Rydberg blockade on a 21-site patch of the kagome lattice, at detuning Δ = 0

21 atoms sit on a triangular grid of spacing 1 (dots are empty):
   .   1   .   2   .   .
 3   4   5   6   7   .   .
   8   .   9   .  10   .
 .   .   .  11  12  13  14
   .   .   .  15   .   .
 .   .  16  17  18   .   .
   .   .  19   .  20   .
 .   .   .   .  21   .   .
A radius of 1.3 blockades 29 pairs. No such pair may be doubly excited. In units of half the Rabi frequency, H = −Σ σˣᵢ − Δk on the allowed configurations, where k counts excited atoms and Δ = 0. Bound the lowest energy E₀.

Bounds, including those on Hψ/ψ, ⟨k⟩ and the cliques' levels, are rounded outwards (lower ones down, upper ones up). Widths come from the printed bounds.

Keeping the blockade only inside the cliques {1,4,5}, {2,6,7}, {3,8}, {9,11}, {10,12,13}, {14}, {15,17,18}, {16,19}, {20,21} enlarges the space, which can only lower the energy. Each clique is then a superatom whose drive grows as √size, with lowest level −√3 > −1.733, −√2 > −1.415 and −√1 = −1, so E₀ ≥ −4×1.733 − 4×1.415 − 1 = −13.592.

Off-diagonal elements are ≤ 0, so E₀ ≥ min Hψ/ψ for any ψ > 0 (Barta). The N(k) configurations with k excitations leave at most F(k) atoms free to be excited. Take ψ = 0.65ᵏ. Then Hψ/ψ (last column) is lowest for an excited set that leaves the most free:
k | N | such a set | its free atoms | F | −k/0.65 − 0.65F ≥
0 | 1 | {} | {1…21} | 21 | −13.65
1 | 21 | {14} | {1…12,15…21} | 19 | −13.89
2 | 181 | {14,21} | {1…12,15…19} | 17 | −14.13
3 | 832 | {1,3,14} | {2,6,7,9,10,11,12,15…21} | 14 | −13.72
4 | 2220 | {1,3,14,21} | {2,6,7,9,10,11,12,15…19} | 12 | −13.96
5 | 3508 | {1,2,3,9,14} | {10,12,15…21} | 9 | −13.55
6 | 3210 | {1,2,3,9,10,14} | {15…21} | 7 | −13.79
7 | 1591 | {1,2,3,9,10,14,21} | {15…19} | 5 | −14.02
8 | 374 | {1,2,3,9,10,14,15,16} | {20,21} | 2 | −13.61
9 | 32 | {1,2,3,9,10,14,15,16,20} | {} | 0 | −13.85
So this ψ gives E₀ ≥ −14.13. From above, ψ = 0.6ᵏ weights the rows by N×0.36ᵏ ≈ 1, 7.56, 23.5, 38.8, 37.3, 21.2, 6.99, 1.25, 0.106, 0.00325. The unrounded weights give ⟨k⟩ ≥ 3.469, so E₀ ≤ −(2/0.6)⟨k⟩ ≤ −11.56.

Now let ψ be any function of k. Barta gives E₀ ≥ −13.8 if every ratio r(k) = ψ(k+1)/ψ(k) has F(k)r(k) ≤ 13.8 − k/r(k−1). Rounding each down:
  r(0) = 13.8/21 → 0.657
  r(1) = (13.8 − 1/0.657)/19 → 0.646
  r(2) = (13.8 − 2/0.646)/17 → 0.629
  r(3) = (13.8 − 3/0.629)/14 → 0.645
  r(4) = (13.8 − 4/0.645)/12 → 0.633
  r(5) = (13.8 − 5/0.633)/9 → 0.655
  r(6) = (13.8 − 6/0.655)/7 → 0.662
  r(7) = (13.8 − 7/0.662)/5 → 0.645
  r(8) = (13.8 − 8/0.645)/2 → 0.698
and finally 13.8 − 9/0.698 ≈ 0.91 ≥ 0. This is a tridiagonal eigenproblem with squared off-diagonals (k+1)F(k) = 21, 38, 51, 56, 60, 54, 49, 40, 18. Rayleigh's upper bound replaces F(k) by its mean (k+1)N(k+1)/N(k), giving 21, 2²×181/21 ≈ 34.5, 3²×832/181 ≈ 41.4, 4²×2220/832 ≈ 42.7, 5²×3508/2220 ≈ 39.5, 6²×3210/3508 ≈ 32.9, 7²×1591/3210 ≈ 24.3, 8²×374/1591 ≈ 15.0, 9²×32/374 ≈ 6.93.

Barta's and Rayleigh's bounds, each optimized separately, with parameters counted after symmetry and widths relative to the 11.8693 that driving provably gains:
  ψ(k), from the two tridiagonal eigenvalues (9 parameters): [−13.7944, −11.5765], 19%
  a factor per excited atom (19 parameters, 0.2 s): [−13.0709, −11.8423], 10%
  × a function of k (27 parameters, 0.5 s): [−12.7372, −11.8457], 7.5%
  × a factor per free atom (40 parameters, 2 s): [−11.9803, −11.8682], 0.94%
  × pair factors at distance 2 in the blockade graph (60 parameters, 7 s): [−11.9596, −11.8683], 0.77%
  eigenvector (all 11,970 configurations): [−11.8694, −11.8693]

Elsewhere ψ(k) gives [−4.71, −4.40] at Δ = −4, [−25.43, −21.86] at Δ = 2 and [−180.91, −180.34] at Δ = 20. For large Δ the ends approach −9Δ − 18/Δ and −9Δ − 6.93/Δ.